A Delsarte–Yudin test of the axes through the matrices of PGL(2, 3) as a ground state of 1/r³ on ℝP⁸

N = 24 undirected axes in ℝ⁹ act as classical particles. Two at an angle θ have the distance r = sin θ. The energy E sums 1/r³ over all 276 pairs, and E₀ is its minimum. The candidate is the axes through the Möbius maps of the projective line over GF(3), as orthogonal 3×3 matrices on the vectors of zero sum, scaled to unit Frobenius norm.

Bounds are rounded outwards (lower ones down, upper ones up). Unlike other decimals, differences from a bound (also as percentages) use its printed value.

If g⁻¹g′ fixes j points, the inner product of g and g′ is (j − 1)/3. Besides the identity, the group has 9 elements with j = 0, 8 elements with j = 1, 6 elements with j = 2. For axes these inner products are squared.

With t = cos²θ, a pair has f(t) = 1/(1 − t)^(3/2). The zonal polynomials of ℝP⁸ are P₁ = (9t − 1)/8, P₂ = (143t² − 66t + 3)/80, P₃ = (221t³ − 195t² + 39t − 1)/64, … Decimals are calculated from unrounded values, and then rounded.
t | partners n | f | P₁ | P₂ | P₃
0 | 8 | 1 | −1/8 | 3/80 | −1/64
1/9 | 15 | 1.193243 | 0 | −13/405 | 14/729
So E/N = ½ Σ n f = 12.94932. The candidate's structure factors S_k = 1 + Σ n P_k are S₁ = 0, S₂ = 221/270, S₃ = 2261/1944, so it's a 1-design. Any configuration's S_k are sums of squares, and for h = Σ c_k P_k,
2E/N = 24c₀ − h(1) + Σ n (f − h) + Σ_(k≥1) c_k S_k.
A bound needs h ≤ f and c₁, c₂, … ≥ 0.

Interpolating f at its own 0, 1/9, 1/9 gives Newton coefficients 1, 1.739184, 2.469715, and h = 1.237592 + 2.315236 P₁ + 1.381659 P₂. It proves E₀/N ≥ 12.3838, and misses the candidate by (c₂S₂)/2 ≈ 0.57.

With S₁ = 0 the 23 partners have the mean t = 5/69, so Jensen's inequality suggests a tangent there. At t = 5/69, f = 1.119447 and f′ = 1.810356, so the tangent is h = 1.189413 + 1.609206 P₁. The slack f − h = (t − 5/69)² f⁽²⁾(ξ)/2 is nonnegative, like every derivative of f. Hence E₀/N ≥ (24c₀ − h(1))/2 ≈ (24 × 1.189413 − 2.79862)/2, and
12.8736 ≤ E₀/N ≤ 12.9494.

These bounds differ by 0.0758, which is 4.1% of the 1.87 saved over random positions. Of the slack, 62.0% comes from t = 0 and 38.0% from t = 1/9. The candidate is not a ground state: numerical descent reaches a verified E/N ≤ 12.8819, which is below the candidate's E/N by 0.0674, or 89% of the gap. So 12.8736 ≤ E₀/N ≤ 12.8819.